Enclosing the natural occupation numbers of uric acid

Uric acid, C₅H₄N₄O₃, has the SMILES O=c1[nH]c(=O)c2[nH]c(=O)[nH]c2[nH]1, whose order numbers its heavy atoms. It is held planar, with these (y, z) in Å: O1 (1.20, −3.24), C2 (0.63, −2.16), N3 (−0.75, −2.00), C4 (−1.53, −0.81), O5 (−2.75, −0.86), C6 (−0.69, 0.35), N7 (−1.01, 1.71), C8 (0.14, 2.48), O9 (0.27, 3.69), N10 (1.19, 1.52), C11 (0.67, 0.25), N12 (1.34, −0.95). Hydrogens lie on the outer bisectors, with N–H = 1.01 Å. Ĥ is the Coulomb Hamiltonian of 8 of its 16 valence π electrons (78 electrons in all are frozen) in 8 orbitals: π₅² π₆² π₇² π₈² of Hartree–Fock (RHF) in 6-31G, and the 4 virtual π combinations closest to the STO-3G space. Its rounded integrals define a finite-basis problem, not the continuum one. Energies are in mEh, with totals counted from E(RHF) = −633.823 Eh. The Fock levels are π₅ −499 (44% on N7), π₆ −471 (30% on N12), π₇ −446 (44% on N3), π₈ −328 (30% on C6), π₉ 145 (31% on C11), π₁₀ 200 (49% on C2), π₁₁ 249 (53% on C8) and π₁₂ 354. Percentages are uncertified weights of orbitals on atoms and, below, of vectors in excitations i → a of the RHF determinant (only the largest are listed).

ψ is the lowest of 1764 ¹A′ states (in Cs), and n₁ ≥ … ≥ n₈ are the eigenvalues of its spin-summed one-electron density matrix. Given sharp floors L under its energy and β under the next level, bound them from the energies E and occupations of trial states φ: configuration interaction with at most a given number of unpaired electrons, the seniority. Bounds are rounded outwards. Widths are taken from the printed bounds; other table entries, intermediate steps and diagnostics use unrounded values.

As an exception, sums of occupations come from their rounded bounds. The margin (±) from Weyl's inequality is rounded up.

The second ¹A′ level (81% π₈ → π₉), rounded down, is β = 239. A verified Cholesky factorization of Ĥ − β plus a rank-one term proves that only ψ lies below it (this step needs the whole matrix, and is not timed below). A converged Temple bound gives L ≈ −38.2571. By Eckart, the angle between φ and ψ has sin²θ ≤ (E − L)/(β − L). Half of any orbital's occupation is a probability, sin²α, and no measurement separates two states by more than their angle, so α moves by at most θ. By min–max this holds for each n_k.

Seniority 4 lies 0.097836 above L, so θ ≤ arcsin √(0.097836/277.257) ≈ 0.01879. Its n₅ = 0.0349 has α = 0.1324, so ψ's lies between 2 sin²(0.1324 − θ) and 2 sin²(0.1324 + θ), in [0.025, 0.046]. Its n₄ = 1.9591 has α = 1.4273, so ψ's lies between 2 sin²(1.4273 − θ) and 2 sin²(1.4273 + θ), in [1.947, 1.970]. Weyl's inequality with the trace distance gives only n₅ = 0.0349 ± 0.0376, which does not even prove it positive. The last column divides by the uncertified true n₅ = 0.0351.
φ | dimension | ms to find φ | E − L | θ ≤ | true θ (uncertified) | n₄ of φ | of ψ | n₅ of φ | of ψ | width/n₅
RHF | 1 | <0.1 | 38.3 | 0.381 | 0.21 | 2 | [1.724, 2] | 0 | [0, 0.276] | 7.9
seniority 0 | 70 | 0.5 | 23.6 | 0.297 | 0.16 | 1.9854 | [1.722, 2] | 0.0121 | [0, 0.268] | 7.6
seniority 2 | 630 | 28 | 8.52 | 0.177 | 0.10 | 1.9653 | [1.815, 2] | 0.0308 | [0, 0.176] | 5.0
seniority 4 | 1470 | 360 | 0.0978 | 0.0188 | 0.0080 | 1.9591 | [1.947, 1.970] | 0.0349 | [0.025, 0.046] | 0.60
seniority 6 | 1750 | 860 | 0.00330 | 0.00345 | 0.0014 | 1.9589 | [1.9568, 1.9609] | 0.0351 | [0.0332, 0.0370] | 0.11

With seniority 6's θ ≤ 0.00345:
occupation | φ's natural orbital | in φ | α | in ψ
n₁ | 68% π₅ | 1.9920 | 1.5075 | [1.9910, 1.9929]
n₂ | 68% π₆ | 1.9818 | 1.4754 | [1.9805, 1.9832]
n₃ | 97% π₇ | 1.9779 | 1.4655 | [1.9764, 1.9794]
n₄ | 97% π₈ | 1.9589 | 1.4269 | [1.9568, 1.9609]
n₅ | 87% π₉ | 0.0351 | 0.1328 | [0.0332, 0.0370]
n₆ | 80% π₁₁ | 0.0216 | 0.1040 | [0.0201, 0.0231]
n₇ | 77% π₁₀ | 0.0186 | 0.0967 | [0.0173, 0.0200]
n₈ | 94% π₁₂ | 0.0141 | 0.0841 | [0.0129, 0.0153]

The weak occupations, from n₅ on, add up to [0.083, 0.096], while 8 less the others gives [0.083, 0.096]. Between 0.02 and 1.98, a common rule for choosing active orbitals, lie n₃ to n₆, and n₇ remains undecided. Lowering L by 0.1 would widen n₅ to [0.025, 0.046], by 1 to [0.010, 0.074] and by 10 to [0, 0.199].